Is there a gap in a four-state chain with the move 01 ↔ 23?

Each site of an infinite chain has the states |0⟩, |1⟩, |2⟩, |3⟩, and H = Σhᵢ, where hᵢ acts on 2 consecutive sites as P₁ + P₂, with orthogonal projectors on
P₁: |01⟩ + |23⟩
P₂: |12⟩
Bound Δ, the infimum of the positive spectrum over all finite defects and domain walls between zero-energy states.

All bounds are rounded outwards (lower ones down, upper ones up). The percentage width comes from the printed bounds.

The moves conserve the counts N(1) + N(2) and N(1) + N(3). Up to period 3, the repeating patterns on which no term acts are 0, 1, 2, 3, 02, 03, 13, 002, 003, 021, 022, 031, 032, 033, 113, 132 and 133.

Upper bounds. H maps a finite defect in such patterns only to other shapes and positions of it, and any positive level among these is at least Δ. A search of thousands of defects for low levels gave these examples:
- …000 111… and …000 23 111… form a closed class, which stays in place. On it 2H = [[1,1], [1,1]]. Here there is 1 zero mode, and the next level is 1.
- …000 1 222… and …000 23 222… form a closed class, which stays in place. On it 2H = [[3,1], [1,1]]. Here the lowest level is (2 − √2)/2 ≤ 0.2929.
- …000 10 111…, …000 230 111…, …000 123 111… and …000 2323 111… form a closed class, which stays in place. On it 2H = [[2,1,1,0], [1,2,0,1], [1,0,4,1], [0,1,1,2]]. Here the lowest level is at most 0.145363, a root of 2x³ − 8x² + 8x − 1.

On 3 sites, h₁+h₂ splits the strings on which it acts into connected classes:
001 023 (and 5 more with this spectrum): [[1,1], [1,1]]/2, eigenvalues 0, 1
012 232 (and 1 more with this spectrum): [[3,1], [1,1]]/2, characteristic polynomial 2x² − 4x + 1, eigenvalues (2 − √2)/2, (2 + √2)/2
112 (and 5 more with this spectrum): 1

Lower bounds. Let εₘ be the least nonzero level of m consecutive terms with open ends. Terms more than 1 apart commute, so their products are ≥ 0, and ‖h‖ ≤ 1. Squaring the block and adding its translates, as Knabe did, then gives Δ ≥ (mεₘ − 1)/(m − 1), which no length below makes positive. Gosset and Mozgunov's weights j(m + 1 − j) on the terms give (35/32)(ε₅ − 1/7) at m = 5. More flexibly, a semidefinite program makes Σᵢⱼhᵢhⱼ/(m − |i − j|) − γΣhᵢ/m + Y⊗1 − 1⊗Y ≥ 0 on the block, where Y acts on the excited states of m − 1 terms, within each class of strings that they connect. Over all translates Y cancels and only distant products are missing, so H² ≥ γH and Δ ≥ γ.
m | largest matrix | εₘ ≥ | in the class of | Gosset–Mozgunov | unknowns in Y | γ | seconds
2 | 2 | 0.2928 | 012 | none | 2 | fails (≈ −0.41) | 0.02
3 | 4 | 0.1453 | 0101 | none | 18 | none | 0.06
4 | 4 | 0.1453 | 00101 | none | 112 | 0.110 | 1
5 | 8 | 0.1453 | 000101 | 0.00267 | 604 | 0.145362 | 6

What mattered at m = 5. Each version of that inequality is limited by a worst block state (uncertified), whose products at distance 0, 1, … add up to about the best γ, in units of its energy. With Y = 0 it has 8, 26, 32, 26, 8% of its energy on successive terms (averaged over degenerate states), whereas Y forces equal shares.
version | % of its energy in the leading parts of h | products by distance | γ
Y = 0 | P₂: 55, P₁: 45 | 1.000, −1.137, 0.097, ≈0, ≈0 | none
no products beyond distance 1 | P₁: 50, P₂: 50 | 1.000, −1.000 | none
full | P₂: 55, P₁: 45 | 1.000, −0.934, 0.079, ≈0, ≈0 | 0.145362

So 0.145362 ≤ Δ ≤ 0.145363, a width of under 0.001% of the upper bound.